Effective mass along ∇z from the ground state's density, in a tetragonal lattice with space group P4/nbm

In the infinite continuum, H = −∇² + (∇²√ρ)/√ρ has ground state √ρ, where

ρ = 1 + 0.25 C₁ − 0.5 C₂
C₁ = cos z
C₂ = sin 2x cos y sin z − cos x sin 2y sin z

The coordinates are the phases of the reciprocal basis vectors, in which ∇² = ∂x² + ∂y² + 0.25∂z². For small k along ∇z the lowest band is φ|k|². Bound φ = m/m*, which is also a mean-field condensate's superfluid fraction at this density.

Bounds are rounded outwards (lower ones down, upper ones up). Percentages come from the printed numbers.

For periodic u, the state √ρ exp(iκ(z + u)) has energy κ²J, where J = ⟨ρ|∇(z + u)|²⟩ is a mean over the cell. The best u is exact to order κ², so φ = min J/0.25. Subdividing the cell proves 0.19 ≤ ρ ≤ 1.81, so φ ≥ 0.19. By Cauchy–Schwarz, any conserved current also gives a lower bound. A uniform one gives φ ≥ 1/⟨1/ρ⟩ ≥ 0.88, and straight streamlines (Leggett) the mean of each line's harmonic mean, φ ≥ 0.89. At fixed z, ρ averages to 1 + 0.25 cos z, so the best u(z) gives the harmonic mean of that, φ ≤ 0.969.

Any u has a residual r = ∇·ρ∇(z + u), and correcting it would lower J by exactly ⟨r (−∇·ρ∇)⁻¹ r⟩. Replacing ρ there by its extremes puts the minimum between J − R/0.19 and J − R/1.81, where R = ⟨r (−∇²)⁻¹ r⟩. These eleven waves are needed, with −∇²f = tf:

wave | t | mean square
f₁ = sin z | 0.25 | 1/2
f₂ = sin 2x cos y cos z − cos x sin 2y cos z | 5.25 | 1/4
f₃ = sin 2z | 1 | 1/2
f₄ = sin x sin y sin 2z | 3 | 1/8
f₅ = sin 2x cos y − cos x sin 2y | 5 | 1/2
f₆ = cos 2x sin 2z + cos 2y sin 2z | 5 | 1/2
f₇ = sin 2x cos y cos 2z − cos x sin 2y cos 2z | 6 | 1/4
f₈ = sin 3x sin y sin 2z + sin x sin 3y sin 2z | 11 | 1/4
f₉ = cos 4x sin 2z + cos 4y sin 2z | 17 | 1/2
f₁₀ = sin 3x sin 3y sin 2z | 19 | 1/8
f₁₁ = cos 4x cos 2y sin 2z + cos 2x cos 4y sin 2z | 21 | 1/4

∇z·∇C₁ = −0.25 f₁ and ∇z·∇C₂ = 0.25 f₂. So u = 0 has r = −0.0625 f₁ − 0.125 f₂ and R = 0.0625²×(1/2)/0.25 + 0.125²×(1/4)/5.25 ≈ 0.008557, giving 0.819 ≤ φ ≤ 0.982, which gains nothing from below. Next vary u in f₁ and f₂.

−∇·(C₁∇f₁) = (1/4) f₃
−∇·(C₂∇f₁) = −(1/4) f₇
−∇·(C₁∇f₂) = (5/2) f₅ + (11/4) f₇
−∇·(C₂∇f₂) = (1/8) f₃ − (3/8) f₄ + (5/16) f₆ − (11/8) f₈ − (17/16) f₉ − (19/8) f₁₀ − (21/16) f₁₁

With coefficients c₁ and c₂, J = 0.25 + 0.0625 c₁ + 0.0625 c₂ + 0.125 c₁² + 1.3125 c₂². Near its minimum, u = −0.25 f₁ − 0.02 f₂ has J ≈ 0.24146 and
r = −0.02 f₂ + 0.014375 f₃ + 0.00375 f₄ + 0.0125 f₅ − 0.003125 f₆ + 0.045 f₇ + 0.01375 f₈ + 0.010625 f₉ + 0.02375 f₁₀ + 0.013125 f₁₁.
Then R ≈ 0.000237 (its largest parts being 44% from f₃, 36% from f₇ and 8.0% from f₂), so 0.9608 ≤ φ ≤ 0.9654. The best u has the symmetry of ∇z·∇ρ, and all such waves up to a cutoff give:

symmetrized waves in u | J/0.25 ≤ | φ ≥ | φ ≤ | width/(1 − φ) | time
11 with t ≤ 5.25 | 0.9653 | 0.9627 | 0.9651 | 6.8% | 1 ms
25 with t ≤ 10.25 | 0.96485 | 0.96439 | 0.96480 | 1.2% | 1 ms
56 with t ≤ 19 | 0.96477 | 0.96463 | 0.96476 | 0.37% | 2 ms
126 with t ≤ 34.25 | 0.964740 | 0.964724 | 0.964738 | 0.040% | 3 ms
280 with t ≤ 60.25 | 0.9647359 | 0.9647346 | 0.9647358 | 0.0034% | 9 ms
539 with t ≤ 94.25 | 0.96473557 | 0.96473540 | 0.96473555 | 0.00043% | 20 ms

So 1.03655348 ≤ m*/m ≤ 1.03655365. Second order in ρ − 1 gives 1 − 0.008557/0.25, which is provably too high, by about 2.9% of 1 − φ. Along ∇x, φ lies in [0.9674, 0.9676], so that direction is lighter.

Changing the modulation gives:

ρ | second order | certified φ
1 + 0.125 C₁ − 0.25 C₂ | 0.9914 | [0.9913, 0.9914]
1 − 0.5 C₂ | 0.9970 | [0.9969, 0.9970]
1 + 0.25 C₁ | 0.9688 | [0.9682, 0.9683]